Four particles on a line with contact forces, of masses 1, 9, 3 and 1

In the 1D continuum (ħ = 1), four particles with masses 1, 9, 3 and 1 have
H = p₁²/2 + p₂²/18 + p₃²/6 + p₄²/2 − 6δ(x₁₂) − 6δ(x₁₃) − δ(x₁₄) − 2δ(x₂₃) + δ(x₂₄) − 2δ(x₃₄).
E is the bottom of the spectrum at zero total momentum, with no exchange symmetry imposed. Here xᵢⱼ = xᵢ − xⱼ.

Final and intermediate bounds are rounded outwards (lower ones down, upper ones up). Percentage gaps come from the printed bounds.

1. Pairs. If the momentum k is conjugate to a separation x, the lowest level of ak² − gδ(x) is −g²/(4a). A sum of such terms is at least the sum of their minima, and repulsions can be dropped. If each particle splits its kinetic energy equally among its attractive pairs, they get a = 7/36, 2/9, 5/12, 1/12, 11/36, and E ≥ −(36/(7/36) + 36/(2/9) + 1/(5/12) + 4/(1/12) + 4/(11/36))/4 = −79047/770 ≥ −102.66.

2. Local energy. The kinks of ψ = exp(−0.1(54|x₁₂| + 45|x₁₃| + 5|x₁₄| + 45|x₂₃| − 9|x₂₄| + 15|x₃₄|)) cancel every δ. With the particles in a given order, ψ decays along each gap at a rate that sums the coefficients across it. Let Q = Σ (change of rate at a particle)²/(its mass). With rates in units of 0.1, Hψ/ψ = −0.005Q. Up to symmetry the orders are
1234: rates 104, 86, 11; Q = 104² + 18²/9 + 75²/3 + 11² = 12848
1243: rates 104, 86, 105; Q = 104² + 18²/9 + 19² + 105²/3 = 14888
1324: rates 104, 119, 11; Q = 104² + 15²/3 + 108²/9 + 11² = 12308
1342: rates 104, 119, 90; Q = 104² + 15²/3 + 29² + 90²/9 = 12632
1423: rates 104, 105, 105; Q = 104² + 1² + 105²/3 = 14492
1432: rates 104, 105, 90; Q = 104² + 1² + 15²/3 + 90²/9 = 11792
2134: rates 90, 86, 11; Q = 90²/9 + 4² + 75²/3 + 11² = 2912
2143: rates 90, 86, 105; Q = 90²/9 + 4² + 19² + 105²/3 = 4952
2314: rates 90, 105, 11; Q = 90²/9 + 15²/3 + 94² + 11² = 9932
2413: rates 90, 119, 105; Q = 90²/9 + 29² + 14² + 105²/3 = 5612
3124: rates 105, 119, 11; Q = 105²/3 + 14² + 108²/9 + 11² = 5288
3214: rates 105, 105, 11; Q = 105²/3 + 94² + 11² = 12632
By Barta's inequality the worst order, 1243, gives E ≥ −0.005·14888 = −74.44.

3. The same ψ as a trial state. An order's weight is its relative multiplicity (1 unless marked) over the product of its rates:
Σ weights = 1/98384 + 1/939120 + 1/136136 + 1/1113840 + 1/1146600 + 1/982800 + 1/85140 + 1/812700 + 1/103950 + 1/1124550 + 1/137445 + 1/121275 ≤ 0.000060369,
Σ weights·Q = 12848/98384 + 14888/939120 + 12308/136136 + 12632/1113840 + 14492/1146600 + 11792/982800 + 2912/85140 + 4952/812700 + 9932/103950 + 5612/1124550 + 5288/137445 + 12632/121275 ≥ 0.55629,
so E ≤ −0.005·0.55629/0.000060369 ≤ −46.07.

Result: −74.44 ≤ E ≤ −46.07. Relative to the trial state's total binding, 46.07, the gaps are 123% (equal shares) and 61.6% (local energy). Orders equivalent to 1243 hold 1.8% of ψ², and those equivalent to 2134, with the largest weight, hold 19.5%.

The same argument bounds each pair of fragments. Their largest Q (0 for one without attraction) add up to one of these values, each shown for one split:
234 and 1: 36²/9 + 24² + 60²/3 = 1920
134 and 2: 50² + 10² + 60²/3 = 3800
124 and 3: 59² + 63²/9 + 4² = 3938
123 and 4: 99² + 9²/9 + 90²/3 = 12510
34 and 12: 15²/3 + 15² + 54² + 54²/9 = 3540
24 and 13: 45² + 45²/3 = 2700
23 and 14: 45²/9 + 45²/3 + 5² + 5² = 950
So the break-up threshold is at least −0.005·12510 = −62.55, which is too low for −46.07 to prove binding.

Second case. Four particles with masses 1, 1, 9 and 3 have
H = p₁²/2 + p₂²/2 + p₃²/18 + p₄²/6 − 6δ(x₁₂) + δ(x₁₃) − δ(x₁₄) − 6δ(x₂₃) − 6δ(x₂₄) − 2δ(x₃₄).

1. Pairs. If each particle splits its kinetic energy equally among its attractive pairs, they get a = 5/12, 11/36, 7/36, 2/9, 1/12, and E ≥ −(36/(5/12) + 1/(11/36) + 36/(7/36) + 36/(2/9) + 4/(1/12))/4 = −93327/770 ≥ −121.21.

2. Local energy. The kinks of ψ = exp(−0.15(20|x₁₂| − 6|x₁₃| + 5|x₁₄| + 36|x₂₃| + 30|x₂₄| + 30|x₃₄|)) cancel every δ. With rates in units of 0.15, Hψ/ψ = −(9/800)Q. Up to symmetry the orders are
1234: rates 19, 65, 65; Q = 19² + 46² + 65²/3 = 11656/3
1243: rates 19, 65, 60; Q = 19² + 46² + 5²/3 + 60²/9 = 8656/3
1324: rates 19, 91, 65; Q = 19² + 72²/9 + 26² + 65²/3 = 9064/3
1342: rates 19, 91, 86; Q = 19² + 72²/9 + 5²/3 + 86² = 25024/3
1423: rates 19, 74, 60; Q = 19² + 55²/3 + 14² + 60²/9 = 5896/3
1432: rates 19, 74, 86; Q = 19² + 55²/3 + 12²/9 + 86² = 26344/3
2134: rates 86, 65, 65; Q = 86² + 21² + 65²/3 = 27736/3
2143: rates 86, 65, 60; Q = 86² + 21² + 5²/3 + 60²/9 = 24736/3
2314: rates 86, 74, 65; Q = 86² + 12²/9 + 9² + 65²/3 = 26704/3
2413: rates 86, 91, 60; Q = 86² + 5²/3 + 31² + 60²/9 = 26296/3
3124: rates 60, 91, 65; Q = 60²/9 + 31² + 26² + 65²/3 = 10336/3
3214: rates 60, 74, 65; Q = 60²/9 + 14² + 9² + 65²/3 = 6256/3
By Barta's inequality the worst order, 2134, gives E ≥ −(9/800)·(27736/3) = −104.01.

3. The same ψ as a trial state.
Σ weights = 1/80275 + 1/74100 + 1/112385 + 1/148694 + 1/84360 + 1/120916 + 1/363350 + 1/335400 + 1/413660 + 1/469560 + 1/354900 + 1/288600 ≤ 0.000078264,
Σ weights·Q = (11656/3)/80275 + (8656/3)/74100 + (9064/3)/112385 + (25024/3)/148694 + (5896/3)/84360 + (26344/3)/120916 + (27736/3)/363350 + (24736/3)/335400 + (26704/3)/413660 + (26296/3)/469560 + (10336/3)/354900 + (6256/3)/288600 ≥ 0.37338,
so E ≤ −(9/800)·0.37338/0.000078264 ≤ −53.67.

Result: −104.01 ≤ E ≤ −53.67. Relative to the trial state's total binding, 53.67, the gaps are 126% (equal shares) and 93.8% (local energy). Orders equivalent to 2134 hold 3.5% of ψ², and those equivalent to 1243, with the largest weight, hold 17.2%.

The same argument bounds each pair of fragments. Their largest Q (0 for one without attraction) add up to one of these values, each shown for one split:
234 and 1: 66² + 6²/9 + 60²/3 = 5560
134 and 2: 24²/9 + 11² + 35²/3 = 1780/3
124 and 3: 25² + 25²/3 + 50² = 10000/3
123 and 4: 56² + 26² + 30²/9 = 3912
34 and 12: 30²/9 + 30²/3 + 20² + 20² = 1200
23 and 14: 36² + 36²/9 + 5² + 5²/3 = 4420/3
So the break-up threshold is at least −(9/800)·5560 = −62.55, which is too low for −53.67 to prove binding.

Third case. Four particles with masses 9, 1, 1 and 3 have
H = p₁²/18 + p₂²/2 + p₃²/2 + p₄²/6 − 2δ(x₁₂) − δ(x₁₃) − δ(x₁₄) − 4δ(x₂₃) + δ(x₂₄) − δ(x₃₄).

1. Pairs. If each particle splits its kinetic energy equally among its attractive pairs, they get a = 29/108, 5/27, 11/108, 5/12, 1/4, and E ≥ −(4/(29/108) + 1/(5/27) + 1/(11/108) + 16/(5/12) + 1/(1/4))/4 ≥ −18.13.

2. Local energy. The kinks of ψ = exp(−0.05(36|x₁₂| + 18|x₁₃| + 45|x₁₄| + 40|x₂₃| − 15|x₂₄| + 15|x₃₄|)) cancel every δ. With rates in units of 0.05, Hψ/ψ = −(1/800)Q. Up to symmetry the orders are
1234: rates 99, 88, 45; Q = 99²/9 + 11² + 43² + 45²/3 = 3734
1243: rates 99, 88, 73; Q = 99²/9 + 11² + 15²/3 + 73² = 6614
1324: rates 99, 136, 45; Q = 99²/9 + 37² + 91² + 45²/3 = 11414
1342: rates 99, 136, 61; Q = 99²/9 + 37² + 75²/3 + 61² = 8054
1423: rates 99, 54, 73; Q = 99²/9 + 45²/3 + 19² + 73² = 7454
1432: rates 99, 54, 61; Q = 99²/9 + 45²/3 + 7² + 61² = 5534
2134: rates 61, 88, 45; Q = 61² + 27²/9 + 43² + 45²/3 = 6326
2143: rates 61, 88, 73; Q = 61² + 27²/9 + 15²/3 + 73² = 9206
2314: rates 61, 54, 45; Q = 61² + 7² + 9²/9 + 45²/3 = 4454
2413: rates 61, 136, 73; Q = 61² + 75²/3 + 63²/9 + 73² = 11366
3124: rates 73, 136, 45; Q = 73² + 63²/9 + 91² + 45²/3 = 14726
3214: rates 73, 54, 45; Q = 73² + 19² + 9²/9 + 45²/3 = 6374
By Barta's inequality the worst order, 3124, gives E ≥ −(1/800)·14726 ≥ −18.41.

3. The same ψ as a trial state.
Σ weights = 1/392040 + 1/635976 + 1/605880 + 1/821304 + 1/390258 + 1/326106 + 1/241560 + 1/391864 + 1/148230 + 1/605608 + 1/446760 + 1/177390 ≤ 0.000035585,
Σ weights·Q = 3734/392040 + 6614/635976 + 11414/605880 + 8054/821304 + 7454/390258 + 5534/326106 + 6326/241560 + 9206/391864 + 4454/148230 + 11366/605608 + 14726/446760 + 6374/177390 ≥ 0.25203,
so E ≤ −(1/800)·0.25203/0.000035585 ≤ −8.85.

Result: −18.13 ≤ E ≤ −8.85. Relative to the trial state's total binding, 8.85, the gaps are 105% (equal shares) and 108% (local energy). Orders equivalent to 3124 hold 6.3% of ψ², and those equivalent to 2314, with the largest weight, hold 19.0%.

The same argument bounds each pair of fragments. Their largest Q (0 for one without attraction) add up to one of these values, each shown for one split:
234 and 1: 55² + 55² = 6050
134 and 2: 33² + 27²/9 + 60²/3 = 2370
124 and 3: 81²/9 + 51² + 30²/3 = 3630
123 and 4: 76² + 18²/9 + 58² = 9176
34 and 12: 15² + 15²/3 + 36²/9 + 36² = 1740
24 and 13: 18²/9 + 18² = 360
23 and 14: 40² + 40² + 45²/9 + 45²/3 = 4100
So the break-up threshold is at least −(1/800)·9176 = −11.47, which is too low for −8.85 to prove binding.